Bounds on the energy as O–C4–N5 changes: the molecule C₂N₂O (SMILES N#COC#N) with its O–C4–N5 angle at 180°, in 6-31G

The molecule C₂N₂O (SMILES N#COC#N, with its heavy atoms numbered from the left), with its O–C4–N5 angle set to 180°. Its nuclei are fixed at these points, in Å:
N1 −1.54 −1.575 0
C2 −0.57 −0.976 0
O 0.562 −0.366 0
C4 0.687 0.913 0
N5 0.798 2.048 0
We keep 24 electrons in 40 localized RHF/6-31G orbitals, and freeze 10 core electrons. They are 12 filled, 8 empty valence and 20 outer. We vary O–C4–N5, and find the orbitals anew at each point.

At each point H is the Hamiltonian in those orbitals, defined by its integrals rounded to doubles, and E₀ is its lowest singlet energy, in this finite basis and not the continuum. Energies are in millihartree, measured from −259.25311 hartree. Hartree–Fock means the solution that our iterations reach, which need not be the lowest. Bounds are proved, rounding errors included, and other numbers are only computed. The bounds are rounded outwards, and the windows between them come from the printed numbers. A solve can stop short of its optimum, usually by under 0.1 millihartree, so two solves of the same program can differ slightly.

A lower bound L comes from a semidefinite program that writes H − L as a sum of squares, plus terms that vanish at this electron number and spin. The P, Q and G conditions supply the squares O†O in which O is a sum of terms a_p a_q (P), of terms a†_p a†_q (Q), or of terms a†_p a_q and a constant (G). The T2′ condition supplies (C + u)†(C + u) + (C + v)(C + v)†, whose three-body parts cancel. Here C is a sum of cubic terms a†_p a_q a_r, and u and v are sums of single annihilators. The T1 condition supplies C†C + CC† with C a sum of terms a_p a_q a_r. For a singlet, T1 and T2′ each split by the spin of C, into a doublet and a quartet part. The quartet part of T2′ has no u or v, so it is plain T2. The dual program minimizes the energy over one- and two-electron density matrices that give the vanishing terms a zero mean and no allowed square a negative one. No real state need have these relaxed density matrices. A square's mean is a quadratic form in its coefficients, so each condition says that this form's matrix has no negative eigenvalue. To write it, we normal-order the terms with respect to Hartree–Fock, and count distinct products of spin-orbital operators as orthonormal.

In the tables of lower bounds, each row adds its own conditions to P, Q and G. T2′ there means its doublet part. Some rows restrict the index triples pqr of C, but not u and v. Occupied means filled in Hartree–Fock, and outer orbitals are the empty ones beyond the valence shells. Before the bound comes the lowest eigenvalue of the added matrix at the relaxed density matrices of P, Q and G, in thousandths. A negative eigenvalue is a violation, and any above −0.05 is shown as 0.

Upper bounds come from selected-CI trial states of up to about a million determinants. For each state we try two or more choices of orbitals and starting point, suggested by a rough solve with the whole T2′ doublet, and keep the most promising. The number in brackets after each upper bound is the state's second-order perturbation correction, which estimates how far the bound is from the truth, unless the search has missed a lower state. Where a second-order correction has too many terms to sum, we estimate it from a random sample of them. After the rough solve, each solve starts near the trial state's density matrices or from an earlier solution, so a relaxed value that hardly affects the lower bound can stay too close to the trial state's.

To gauge the correlation, we look at some of the strongest pair excitations, which move both electrons of a filled orbital i to an empty one a. Each couples to Hartree–Fock by K = (ia|ia) and lies Δ above it, so mixing in that one alone changes the energy by Δ/2 − √(Δ²/4 + K²). We also test some standard approximations, for the same H, against the bounds, and round them towards the bounds. The Hartree–Fock and coupled-cluster equations have several solutions, and we give the ones that our iterations reach. Our Hartree–Fock solution need not be the lowest, and the approximations' errors depend on it. A leading U means that the method starts from unrestricted Hartree–Fock. Such a method mixes spins, so it may describe a lower state of another spin. We seek an unrestricted Hartree–Fock solution from ten random starts, go on with the most promising, and give it wherever it converges to more than 0.1 below the restricted one. We discard a search that doesn't converge, even if it has already gone far lower.

At 75°, where the nuclei that differ from the full geometry above are at N5 1.753 0.514 0.
Hartree–Fock gives 257.3.
Pair excitations: π(N1–C2) → π*(N1–C2) has K = 161 and Δ = 900, which give −27.9; πz(N1–C2) → πz*(N1–C2) has K = 157 and Δ = 916, which give −26.2.
Approximations: MP2 −216.7, CCSD −233.4, CCSD(T) −251.5.
The trial state has the natural occupations …, 1.93, 1.93, 0.07, 0.07, …, and gives E₀ ≤ −231.0 (−18.2).
conditions | T2′ triples | lowest eigenvalue | E₀ ≥ | window
P, Q and G alone | 0 | – | −433.5 | 202.5
T1 | – | −23.6 | −386.6 | 155.6
T2 quartet | – | −18.2 | −380.5 | 149.5
T2′ with q and r occupied | 5760 | −35.9 | −381.0 | 150.0
T2′ with q or r occupied | 32640 | −54.7 | −289.7 | 58.7
T2′ with no outer index | 8000 | −49.9 | −376.2 | 145.2
T2′ in full | 64000 | −62.8 | −261.8 | 30.8
Too high: MP2 by at least 14.3. Between the bounds or within 0.1 of them: CCSD and CCSD(T).

At 95°, where the nuclei that differ from the full geometry above are at N5 1.828 0.901 0.
Hartree–Fock gives 156.5, and unrestricted 142.3 with ⟨S²⟩ = 0.91.
Pair excitations: π(N1–C2) → π*(N1–C2) has K = 160 and Δ = 903, which give −27.5; πz(N1–C2) → πz*(N1–C2) has K = 156 and Δ = 918, which give −25.8.
Approximations: MP2 −339.6, CCSD −361.7, CCSD(T) −384.1, UMP2 −315.2, UCCSD −360.7, UCCSD(T) −379.0.
The trial state has the natural occupations …, 1.92, 1.87, 0.13, 0.08, …, and gives E₀ ≤ −362.7 (−18.4).
conditions | T2′ triples | lowest eigenvalue | E₀ ≥ | window
P, Q and G alone | 0 | – | −559.5 | 196.8
T1 | – | −22.6 | −514.7 | 152.0
T2 quartet | – | −18.4 | −507.9 | 145.2
T2′ with q and r occupied | 5760 | −38.0 | −507.4 | 144.7
T2′ with q or r occupied | 32640 | −57.4 | −419.3 | 56.6
T2′ with no outer index | 8000 | −52.3 | −505.0 | 142.3
T2′ in full | 64000 | −67.0 | −394.2 | 31.5
Too high: MP2 by at least 23.1, CCSD by at least 1.0, UMP2 by at least 47.5 and UCCSD by at least 2.0. Between the bounds or within 0.1 of them: CCSD(T) and UCCSD(T).

At 115°, where the nuclei that differ from the full geometry above are at N5 1.76 1.294 0.
Hartree–Fock gives 80.4, and unrestricted 63.3 with ⟨S²⟩ = 0.70.
Pair excitations: π(C4–N5) → π*(C4–N5) has K = 166 and Δ = 792, which give −33.4; π(N1–C2) → π*(N1–C2) has K = 160 and Δ = 902, which give −27.5.
Approximations: MP2 −442.7, CCSD −447.3, CCSD(T) −467.6, UMP2 −403.8, UCCSD −446.5, UCCSD(T) −464.6.
The trial state has the natural occupations …, 1.93, 1.88, 0.13, 0.07, …, and gives E₀ ≤ −449.1 (−17.9).
conditions | T2′ triples | lowest eigenvalue | E₀ ≥ | window
P, Q and G alone | 0 | – | −632.9 | 183.8
T1 | – | −19.1 | −590.8 | 141.7
T2 quartet | – | −16.2 | −583.5 | 134.4
T2′ with q and r occupied | 5760 | −35.9 | −581.5 | 132.4
T2′ with q or r occupied | 32640 | −53.5 | −500.9 | 51.8
T2′ with no outer index | 8000 | −48.8 | −582.6 | 133.5
T2′ in full | 64000 | −61.5 | −477.3 | 28.2
Too high: MP2 by at least 6.4, CCSD by at least 1.8, UMP2 by at least 45.3 and UCCSD by at least 2.6. Between the bounds or within 0.1 of them: CCSD(T) and UCCSD(T).

At 135°, where the nuclei that differ from the full geometry above are at N5 1.567 1.638 0.
Hartree–Fock gives 32.0, and unrestricted 26.7 with ⟨S²⟩ = 0.40.
Pair excitations: π(C4–N5) → π*(C4–N5) has K = 171 and Δ = 822, which give −34.2; π(N1–C2) → π*(N1–C2) has K = 161 and Δ = 900, which give −27.9.
Approximations: MP2 −495.8, CCSD −493.2, CCSD(T) −512.2, UMP2 −463.0, UCCSD −493.0, UCCSD(T) −510.9.
The trial state has the natural occupations …, 1.93, 1.90, 0.10, 0.07, …, and gives E₀ ≤ −494.6 (−17.7).
conditions | T2′ triples | lowest eigenvalue | E₀ ≥ | window
P, Q and G alone | 0 | – | −671.9 | 177.3
T1 | – | −17.4 | −631.2 | 136.6
T2 quartet | – | −14.7 | −623.4 | 128.8
T2′ with q and r occupied | 5760 | −33.5 | −621.8 | 127.2
T2′ with q or r occupied | 32640 | −50.8 | −544.6 | 50.0
T2′ with no outer index | 8000 | −47.0 | −623.9 | 129.3
T2′ in full | 64000 | −59.3 | −521.5 | 26.9
Too high: CCSD by at least 1.4, UMP2 by at least 31.6 and UCCSD by at least 1.6. Between the bounds or within 0.1 of them: MP2, CCSD(T) and UCCSD(T).

At 155°, where the nuclei that differ from the full geometry above are at N5 1.269 1.894 0.
Hartree–Fock gives 7.2.
Pair excitations: π(C4–N5) → π*(C4–N5) has K = 165 and Δ = 874, which give −30.1; π(N1–C2) → π*(N1–C2) has K = 161 and Δ = 899, which give −28.0.
Approximations: MP2 −518.6, CCSD −514.1, CCSD(T) −532.4.
The trial state has the natural occupations …, 1.93, 1.92, 0.08, 0.07, …, and gives E₀ ≤ −515.6 (−17.5).
conditions | T2′ triples | lowest eigenvalue | E₀ ≥ | window
P, Q and G alone | 0 | – | −689.3 | 173.7
T1 | – | −16.9 | −648.9 | 133.3
T2 quartet | – | −14.2 | −640.9 | 125.3
T2′ with q and r occupied | 5760 | −32.2 | −639.6 | 124.0
T2′ with q or r occupied | 32640 | −49.5 | −564.2 | 48.6
T2′ with no outer index | 8000 | −46.4 | −642.3 | 126.7
T2′ in full | 64000 | −58.5 | −541.5 | 25.9
Too high: CCSD by at least 1.5. Between the bounds or within 0.1 of them: MP2 and CCSD(T).

At 180°.
Hartree–Fock gives 0.0.
Pair excitations: π(C4–N5) → π*(C4–N5) has K = 161 and Δ = 899, which give −28.0; πz(N1–C2) → πz*(N1–C2) has K = 157 and Δ = 914, which give −26.2.
Approximations: MP2 −523.9, CCSD −519.0, CCSD(T) −537.0.
The trial state has the natural occupations …, 1.93, 1.93, 0.07, 0.07, …, and gives E₀ ≤ −521.1 (−16.9).
conditions | T2′ triples | lowest eigenvalue | E₀ ≥ | window
P, Q and G alone | 0 | – | −692.7 | 171.6
T1 | – | −16.8 | −652.1 | 131.0
T2 quartet | – | −14.1 | −644.1 | 123.0
T2′ with q and r occupied | 5760 | −31.8 | −642.9 | 121.8
T2′ with q or r occupied | 32640 | −49.3 | −568.3 | 47.2
T2′ with no outer index | 8000 | −46.7 | −645.8 | 124.7
T2′ in full | 64000 | −58.7 | −545.9 | 24.8
Too high: CCSD by at least 2.1. Between the bounds or within 0.1 of them: MP2 and CCSD(T).

The best bounds put the energy relative to 180° in these intervals.
point | at least | at most
75° | 259.3 | 314.9
95° | 126.9 | 183.2
115° | 43.8 | 96.8
135° | −0.4 | 51.3
155° | −20.4 | 30.3
They prove that the lowest of these points is 135°, 155° or 180°, but don't decide which.